How densely can fermions fill a Landau level with some angular momenta forbidden?

Two species of fermions, in equal numbers, occupy one Landau level of the infinite plane, with magnetic length 1, and m is a pair's relative angular momentum. We bound the greatest filling ν, in particles per flux quantum, at which (a) no like pair has m = 1, and no unlike pair m = 0, 1, 2 or 3; (b) no like pair has m = 1 or 5, and no unlike pair m = 0 or 1; (c) no like pair has m = 1, 3 or 5, and no unlike pair m = 2 or 3.

Ceilings on ν are rounded up, and ratios come from the printed numbers.

A particle has on average aₘ ≥ 0 partners of relative angular momentum m in its own species, and bₘ ≥ 0 in the other. The guiding centres Rⱼ have three nonnegative structure factors s = ⟨|Σⱼσⱼ exp(ik·Rⱼ)|²⟩/N, averaged over angles. In s₊, σ = 1 and the mean density's peak is removed; in s₋, σ = ±1 by species; and in sₓ, σ flips the species. With [f] = ∫s f exp(−x/2) dx, x = k² and Laguerre's Lₘ(x),

aₘ = ν − 2(−1)ᵐ + ([Lₘ]₊ + [Lₘ]₋)/2, bₘ = ν + ([Lₘ]₊ − [Lₘ]₋)/2, [Lₘ]ₓ = (−1)ᵐ(2 − bₘ).

The last relation holds because swapping a pair's labels is, by the statistics, swapping its positions. Likewise aₘ = 0 for even m. A nonnegative function has a nonnegative moment, and adding amplitudes until only ν is left caps ν. Interval arithmetic proves each inequality for all x ≥ 0.

(a) a₁ = b₀ = b₁ = b₂ = b₃ = 0. Laughlin's Π(zᵢ − zⱼ)³, with the species apart, reaches ν = 1/3.
W₊ = 0.6255L₀ + 0.249L₁ + 0.125L₂ − 0.0005L₃ = 0.999 − 0.4975x + 0.1235x²/2 + 0.0005x³/6 ≥ 0
W₋ = 0.0015L₀ + 0.001L₂ − 0.0005L₃ = 0.002 − 0.0005x − 0.0005x²/2 + 0.0005x³/6 ≥ 0
Y = 0.001L₀ ≥ 0

x | 0.5 | 1 | 2 | 4 | 7 | 10 | 15
W₊ | 0.766 | 0.563 | 0.252 | 0.002 | 0.571 | 2.282 | 7.712
W₋ | 0.002 | 0.001 | 0.001 | 0.001 | 0.015 | 0.055 | 0.220
Y | 0.001 | 0.001 | 0.001 | 0.001 | 0.001 | 0.001 | 0.001

So 0 ≤ [W₊]₊ + [W₋]₋ + [Y]ₓ + 0.001a₃ = 1.012 − 1.998ν, and ν ≤ 0.5066.

(b) a₁ = a₅ = b₀ = b₁ = 0. Halperin's state, with powers 7 (like) and 2 (unlike), reaches ν = 2/9.
W₊ = 0.743L₀ + 0.2305L₁ + 0.05L₂ − 0.006L₃ − 0.0105L₄ − 0.0065L₅ = 1.0005 − 0.238x − 0.096x²/2 + 0.113x³/6 − 0.043x⁴/24 + 0.0065x⁵/120 ≥ 0
W₋ = 0.027L₀ + 0.0065L₁ + 0.017L₂ + 0.006L₃ + 0.0015L₄ − 0.0005L₅ = 0.0575 − 0.062x + 0.039x²/2 − 0.007x³/6 − 0.001x⁴/24 + 0.0005x⁵/120 ≥ 0
Y = 0.051L₀ + 0.014L₁ + 0.033L₂ + 0.012L₃ + 0.002L₄ = 0.112 − 0.124x + 0.081x²/2 − 0.02x³/6 + 0.002x⁴/24 ≥ 0

x | 0.5 | 1 | 2 | 4 | 5.6 | 7 | 13.2 | 17.9
W₊ | 0.872 | 0.732 | 0.456 | 0.083 | 0.006 | 0.051 | 0.124 | 4.979
W₋ | 0.031 | 0.014 | 0.002 | 0.040 | 0.099 | 0.149 | 0.358 | 1.884
Y | 0.060 | 0.025 | 0.001 | 0.072 | 0.184 | 0.285 | 0.395 | 0.306

So 0 ≤ [W₊]₊ + [W₋]₋ + [Y]ₓ + 0.014b₄ + 0.006b₅ = 1.316 − 2.001ν, and ν ≤ 0.6577.

(c) a₁ = a₃ = a₅ = b₂ = b₃ = 0. Halperin's state, with powers 7 (like) and 4 (unlike), reaches ν = 2/11.
W₊ = 0.363L₀ + 0.226L₁ + 0.168L₂ + 0.1095L₃ + 0.0745L₄ + 0.039L₅ + 0.0195L₆ = 0.9995 − 1.5005x + 1.626x²/2 − (19/16)x³/6 + 0.562x⁴/24 − 0.156x⁵/120 + 0.0195x⁶/720 ≥ 0
W₋ = W₊ ≥ 0

x | 0.5 | 1 | 1.9 | 2 | 4 | 6.6 | 6.8 | 10
W₊ | 0.429 | 0.136 | 0.0002 | 0.002 | 0.113 | 0.001 | 0.002 | 0.628

So 0 ≤ [W₊]₊ + [W₋]₋ = 1.002 − 1.999ν, and ν ≤ 0.5013.

Optimized ceilings on ν follow, first from the pair constraints up to a given m, and last with one group of them left out.

Constraints | (a) | (b) | (c) | Time
m ≤ 3 | 0.5001 | – | – | 0.09 s
m ≤ 5 | 0.5001 | 0.6510 | 0.6603 | 0.1 s
m ≤ 7 | 0.4830 | 0.6293 | 0.5001 | 0.2 s
m ≤ 11 | 0.4770 | 0.6186 | 0.4877 | 0.2 s
m ≤ 15 | 0.4768 | 0.6156 | 0.4782 | 0.3 s
m ≤ 19 | 0.4768 | 0.6140 | 0.4753 | 0.4 s
m ≤ 18 without aₘ ≥ 0 | 0.4856 | 0.6154 | 0.4855 | –
m ≤ 19 without bₘ ≥ 0 | 0.4840 | 0.6439 | 0.4753 | –
m ≤ 19 without sₓ ≥ 0 | 0.4768 | 0.6219 | 0.4753 | –

So the greatest filling lies (a) between 1/3 and 0.4768, a ratio of 1.43; (b) between 2/9 and 0.6140, a ratio of 2.76; (c) between 2/11 and 0.4753, a ratio of 2.61. With pair constraints alone, the relaxations' optima begin with these uncertified amplitudes, where 0 means under 0.0005:

m | 0 | 1 | 2 | 3 | 4 | 5 | 6 | 7 | 8 | 9
(a) aₘ | 0 | 0 | 0 | 4.66 | 0 | 1.34 | 0 | 0 | 0 | 2.28
(a) bₘ | 0 | 0 | 0 | 0 | 0 | 0 | 0 | 0 | 0 | 0
(b) aₘ | 0 | 0 | 0 | 1.88 | 0 | 0 | 0 | 1.97 | 0 | 1.60
(b) bₘ | 0 | 0 | 3.01 | 0.94 | 0 | 0 | 0 | 0.99 | 0 | 0.80
(c) aₘ | 0 | 0 | 0 | 0 | 0 | 0 | 0 | 5.51 | 0 | 0.51
(c) bₘ | 0.42 | 0.94 | 0 | 0 | 0.37 | 1.54 | 0.75 | 0.12 | 0.0005 | 0.39